Gap of a valence-bond solid of spins 2 and 1

An infinite chain repeats the sites A, B, C, of spins 2, 1, 2. H = Σhᵢ has P(3) on AB, 3P(3) on BC and 3P(2) + P(3) + 3P(4) on CA, where P(J) projects two neighbours on total spin J. Bound the bulk gap Δ.

All bounds are rounded outwards (lower ones down, upper ones up). The percentage width comes from the printed bounds, as does the percentage after “at least”, which is rounded down.

The ground state Ω has n = 1, 1, 3 spin-½ singlets on AB, BC, CA, which caps J at 2, 2, 1, and is unique by the AKLT argument. With x = Sᵢ·Sᵢ₊₁:
AB: J = 1, 2, 3 has x = −3, −1, 2, so h = (x + 3)(x + 1)/15
BC: J = 1, 2, 3 has x = −3, −1, 2, so h = (x + 3)(x + 1)/5
CA: J = 0, 1, 2, 3, 4 has x = −6, −5, −3, 0, 4, so h = (x + 6)(x + 5)(2x² − 8x + 3)/90

Upper bounds. The single mode ΣuᵢSᵢᶻΩ is orthogonal to Ω. Sᵢᶻ raises a bond's total spin J by at most 1, so the bond costs K|uᵢ − uᵢ₊₁|², with K the product of the top J's probability, the mean squared matrix element and the first penalty. Correlations are ⟨SᵢᶻSⱼᶻ⟩ = (Sᵢ+1)(Sⱼ+1)/3 times −n/(n+2) for each bond between.
bond | J: probability | squared element | K | −n/(n+2)
AB | 1: 1/2, 2: 1/2 | 2 → 3: 14/45 | 7/45 | −1/3
BC | 1: 1/2, 2: 1/2 | 2 → 3: 14/45 | 7/15 | −1/3
CA | 0: 2/5, 1: 3/5 | 1 → 2: 7/6 | 21/10 | −3/5
For uᵢ = (−1)ⁱ a cell has energy 98/9 and squared norm 104/7, so Δ ≤ 343/468. Multiplying uᵢ by 4, 5, −3 on A, B, C changes these to 497/30 and 271/7, so Δ ≤ 0.428. Optimizing a plane wave that alters Ω's matrix-product tensors on 1, 2, 3, 4 sites (12, 42, 210, 678 parameters, 3 s) gives Δ ≤ 0.428, 0.3958, 0.3914, 0.3908 at a phase per cell of π. On 3 sites, waves with Sᶻ = 0, 1, 2 give 0.3914, 0.3914, 0.978.

On three sites the penalized spins of the two bonds overlap by 6j symbols. The lowest sectors of h₁ + h₂ with several states in which both bonds can be penalized:
sites | total spin | bond spins | overlaps | least nonzero level
ABC | 1 | 3 × 3 | [[1/15]] | 75E² − 300E + 224 = 0, E = (30 − 2√57)/15
ABC | 2 | 3 × 3 | [[1/5]] | 25E² − 100E + 72 = 0, E = (10 − 2√7)/5
ABC | 3 | 3 × 3 | [[2/5]] | 25E² − 100E + 63 = 0, E = (10 − √37)/5
ABC | 4 | 3 × 3 | [[2/3]] | 3E² − 12E + 5 = 0, E = (6 − √21)/3
BCA | 1 | 3 × 2 | [[1/√15]] | 5E² − 30E + 42 = 0, E = (15 − √15)/5
BCA | 2 | 3 × 2,3 | [[√10/5,1/5]] | 25E³ − 175E² + 282E − 126 = 0, E = 0.7921
BCA | 3 | 3 × 2,3,4 | [[2√210/35,√30/10,1/√70]] | (E − 3)(5E² − 35E + 39) = 0, E = (35 − √445)/10
BCA | 4 | 3 × 3,4 | [[√30/6,√6/6]] | E² − 7E + 11 = 0, E = (7 − √5)/2
CAB | 1 | 2 × 3 | [[1/√15]] | 5E² − 20E + 14 = 0, E = (10 − √30)/5
CAB | 2 | 2,3 × 3 | [[√10/5], [1/5]] | 25E³ − 125E² + 144E − 42 = 0, E = 0.4551
CAB | 3 | 2,3,4 × 3 | [[2√210/35], [√30/10], [1/√70]] | (E − 3)(5E² − 25E + 23) = 0, E = (25 − √165)/10
CAB | 4 | 3,4 × 3 | [[√30/6], [√6/6]] | 3E² − 15E + 17 = 0, E = (15 − √21)/6
Over all sectors, listed or not, the nonzero levels are at least 0.4724 on ABC; 0.7921 on BCA; 0.455 on CAB. As H² ≥ Σ(hᵢ + hᵢ₊₁)² − Σhᵢ², and h² is at most its largest weight times h, H² ≥ γH holds with γ, set by CA, equal to 0.7921 + 0.455 − 3, which is not positive.

Lower bounds. Let εₘ be the least nonzero level of m consecutive terms with open ends. Terms more than 1 apart commute, so their products are ≥ 0, and ‖h‖ ≤ 3. Squaring the block and adding its translates, as Knabe did, then gives Δ ≥ (mεₘ − 3)/(m − 1), which no length below makes positive. Gosset and Mozgunov's weights j(m + 1 − j) on the terms give (28/27)(ε₆ − 9/28) at m = 6. More flexibly, a semidefinite program makes Σᵢⱼhᵢhⱼ/(m − |i − j|) − γΣhᵢ/m + Y⊗1 − 1⊗Y ≥ 0 on the block, where Y acts on the excited states of m − 1 terms, within each total spin. Over all translates Y cancels and only distant products are missing, so H² ≥ γH and Δ ≥ γ.
m | largest matrix | εₘ ≥ | its total spin and sites | Gosset–Mozgunov | unknowns in Y | γ | seconds
2 | 3 | 0.4550 | 2, CAB | none | 5 | fails (≈ −0.60) | 0.04
3 | 12 | 0.4179 | 2, CABC | none | 51 | 0.241 | 0.2
4 | 48 | 0.4366 | 3, BCABC | none | 651 | 0.372 | 0.8
5 | 135 | 0.4292 | 2, CABCAB | 0.000687 | 8510 | 0.3874 | 117
6 | 564 | 0.4103 | 3, CABCABC | 0.0921 | – | not run | 2

What mattered at m = 4. Each version of that inequality is limited by a worst block state (uncertified), whose products at distance 0, 1, … add up to about the best γ, in units of its energy. With Y = 0 it has 19, 19, 26, 36% of its energy on successive terms, whereas Y forces equal shares, on average over where the block starts.
version | % of its energy in the leading parts of h | products by distance | γ
Y = 0 | AB(3): 55, CA(2): 23, BC(3): 19, CA(3): 3, the rest: <1 | 1.827, −1.897, 0.170, 0.003 | 0.103
no products beyond distance 1 | AB(3): 51, BC(3): 23, CA(2): 22, CA(3): 4, the rest: <1 | 1.9060, −1.8424 | 0.0636
full | AB(3): 66, CA(2): 18, BC(3): 15, CA(3): 1 | 1.652, −1.412, 0.126, 0.006 | 0.372

So 0.3874 ≤ Δ ≤ 0.3908, a width of 0.87% of the upper bound. The bound from the best explicit u above is too high by at least 9.5%.